Delsarte–Yudin and Cohn–Woo three-point bounds for 16 particles on the sphere S² with the Riesz repulsion 1/r⁴

N = 16 classical particles lie on the unit sphere in ℝ³, and r is the chord between two. The energy E sums 1/r⁴ over all 120 pairs, and E₀ is its minimum.

Bounds are rounded outwards (lower ones down, upper ones up). The percentages that pairs and triples leave or close come from the printed bounds.

With t = x·y = 1 − r²/2, a pair has f(t) = 1/(2 − 2t)². The zonal polynomials of S² are P₁ = t, P₂ = (3t² − 1)/2, P₃ = (5t³ − 3t)/2, P₄ = (35t⁴ − 30t² + 3)/8, P₅ = (63t⁵ − 70t³ + 15t)/8, P₆ = (231t⁶ − 315t⁴ + 105t² − 5)/16, … By the addition theorem, each structure factor S_k = 1 + (1/8) Σ_pairs P_k(t) is a sum of squares. For h = Σ c_k P_k,
E = 128 c₀ − 8 h(1) + Σ_pairs (f − h) + 8 Σ_(k≥1) c_k S_k,
so E₀ ≥ 128 c₀ − 8 h(1) if h ≤ f and c₁, c₂, … ≥ 0.

Where should h touch f? The uniform moments are ⟨t^j⟩ = 0, 1/3, 0, 1/5, 0, 1/7, … If S₁ to S_m vanished, a particle's 15 partners would have Σ t^j = 16⟨t^j⟩ − 1 = −1, 13/3, −1, 11/5, −1, 9/7, … up to j = m. Rule m, the Gauss or Radau quadrature for these sums, puts w partners at each root t of a polynomial. As f's derivatives are nonnegative, its Hermite interpolant there is an h ≤ f. Each has c_k ≥ 0, and proves E₀ ≥ 8 Σ w f. The last column is the rule's own 1 + Σ w P_(m+1)(t), which no real configuration can make negative. All entries are calculated from the unrounded t and w.
m | polynomial | t (w) | f(t) | lower bound | S_(m+1)
1 | 15t + 1 | −1/15 (15) | 0.2197 | 26.3 | −6.4
2 | (t + 1)(21t − 5) | −1 (3.69), 5/21 (11.31) | 0.06250, 0.4307 | 40.8 | −6.3
3 | 18t² + 3t − 5 | −0.617 (7.27), 0.450 (7.73) | 0.09562, 0.8272 | 56.7 | −3.6
4 | (t + 1)(25t² − 4t − 5) | −1 (1.56), −0.374 (7.29), 0.534 (6.15) | 0.06250, 0.1324, 1.153 | 65.21 | −2.7
5 | 35t³ + 15t² − 15t − 3 | −0.823 (3.53), −0.181 (6.21), 0.575 (5.26) | 0.07524, 0.1792, 1.386 | 69.37 | 0
The rule for m = 6 is the same. Rule 5 has S₇ = 5.6, S₈ = 1.3, S₉ = −1.5, S₁₀ = 0.96, S₁₁ = 0.23. Imposing S_k ≥ 0 up to k = 20 gives 69.95.

For an explicit h of degree 5, round the nodes to −0.8, −0.8, −0.2, −0.2, 0.6, 0.6 (doubled where h is tangent). Calculated unrounded and shown to 4 decimals, f's divided differences are
order 0: 0.0772, 0.0772, 0.1736, 0.1736, 1.5625, 1.5625
order 1: 0.0857, 0.1608, 0.2894, 1.7361, 7.8125
order 2: 0.125, 0.2143, 1.8084, 7.5955
order 3: 0.1488, 1.1387, 7.2338
order 4: 0.707, 4.3537
order 5: 2.6048
h = 0.0772 + 0.0857(t + 0.8) + 0.125(t + 0.8)² + 0.1488(t + 0.8)²(t + 0.2) + 0.707(t + 0.8)²(t + 0.2)² + 2.6048(t + 0.8)²(t + 0.2)²(t − 0.6)
= 0.2229 + 0.2215t + 0.0967t² + 1.8754t³ + 4.3537t⁴ + 2.6048t⁵
= 1.1259 + 2.4631 P₁ + 2.5523 P₂ + 1.9078 P₃ + 0.9951 P₄ + 0.3308 P₅.
Here f − h = (t + 0.8)²(t + 0.2)²(t − 0.6)² f⁽⁶⁾(ξ)/720 ≥ 0, h(1) = 9.375 and E₀ ≥ 69.1.

Could real particles follow rule 5? Call its shells A, B, C. The polynomials ℓ_a = Σ ℓ_ak P_k that are 1 on shell a and 0 on the others are 0.2554 − 0.4394 P₁ + 0.743 P₂, 0.2885 − 0.5099 P₁ − 1.3734 P₂, 0.4561 + 0.9493 P₁ + 0.6304 P₂. Sums of their products would be uniform averages, so a pair in shell c, at t, would carry 16 Σ ℓ_ak ℓ_bk P_k(t)/n_k − ℓ_a(1)δ_bc − ℓ_b(1)δ_ac triangles with the other sides a and b, where n_k = 1, 3, 5 counts harmonics. The table uses the unrounded t and ℓ, and takes each triangle on one of its sides.
ab on c | Gram determinant | count
AA on A | −2.145 | −0.011
AB on A | −0.632 | 0.107
AC on A | 0.094 | 2.431
BB on A | 0.203 | 3.303
BC on A | 0.131 | 2.801
CC on A | −0.884 | 0.029
BB on B | 0.89 | 1.549
BC on B | 0.641 | 1.786
CC on B | 0.185 | 1.885
CC on C | 0.388 | 2.017
The count is negative for AA on A. The count is positive, although a negative determinant forbids the triangle, for AB on A and CC on A.

For three distinct particles x, y, z let u = x·y, v = x·z, p = y·z − uv and q = (1 − u²)(1 − v²). The zonal polynomials of the azimuths about x become Q₀ = 1, Q₁ = p, Q₂ = 2p² − q, Q₃ = 4p³ − 3pq, Q₄ = 8p⁴ − 8p²q + q², Q₅ = 16p⁵ − 20p³q + 5pq², … Averaged over triples, M_k[i, j] = 14⟨u^i v^j Q_k⟩ + ⟨u^(i+j) (1 − u²)^k⟩ is positive semidefinite, by the same addition theorem, and the Gram determinant requires q ≥ p². A semidefinite program adds this up to total degree D, and interval arithmetic verifies its bound.
D | moments | nearest shells t (w) with w > 0.06, uncertified | lower bound | seconds
10 | 66 | …, −0.67 (0.9), −0.38 (1), −0.2 (3.9), 0.03 (1.5), 0.58 (5) | no gain | 0.9
12 | 101 | …, −0.66 (0.8), −0.35 (1.9), −0.13 (4), 0.15 (0.6), 0.58 (5) | 70.02 | 1.7
14 | 146 | …, −0.2 (2.9), −0.05 (2), 0.36 (0.5), 0.57 (3.6), 0.63 (1.2) | 70.468 | 3.7
16 | 203 | …, −0.2 (2.8), −0.05 (2.1), 0.41 (0.9), 0.59 (4), 0.65 (0.4) | 70.733 | 11

The best of 1000 numerical descents has, numerically, the point group T, 2 kinds of site (12 + 4) and the Delaunay coordinations 5 (×12), 6 (×4). Its pairs lie at t = −0.86330 (×6), −0.86254 (×12), −0.79145 (×6), −0.44711 (×12), −1/3 (×6), −0.18778 (×12), −0.14034 (×12), −0.02850 (×12), 0.48967 (×12), 0.56065 (×12), 0.61595 (×12), 0.65475 (×6), where f = 0.07201, 0.07207, 0.07790, 0.1194, 0.1406, 0.1772, 0.1923, 0.2363, 0.9599, 1.295, 1.695, 2.097 (at the unrounded t). Its verified energy gives 70.733 ≤ E₀ ≤ 71.296. Pairs alone leave 1.9% of the upper bound. Triples close 0% of that at D = 10, 5.2% at D = 12, 38.5% at D = 14 and 58.2% at D = 16, leaving 0.79%.

At D = 14 the gain over pairs (uncertified) falls to 94% without q ≥ p², 90% without M₀, under 1% without M₁, 32% without M₂, 18% without M₃, 60% without M₄ and 33% without M₅. These tests don't cover the other constraints. At D = 16, S₁ to S₉ are 0.00096, 0.0020, 0.0027, 0.0032, 0.0059, 0.68, 4.3, 1.1, 0.17 in the relaxed optimum and 0, 0, 0.022, 0.0041, 0, 0.68, 4.4, 0.92, 0.22 in the trial. On the trial, the certificate's slack comes from penalized triangles (46%), M₄ (14%), M₃ (14%), M₁ (13%) and smaller terms (13%). No pair's slack can exceed the gap, so interval bounds on it show that a ground state has every r ≥ 0.57.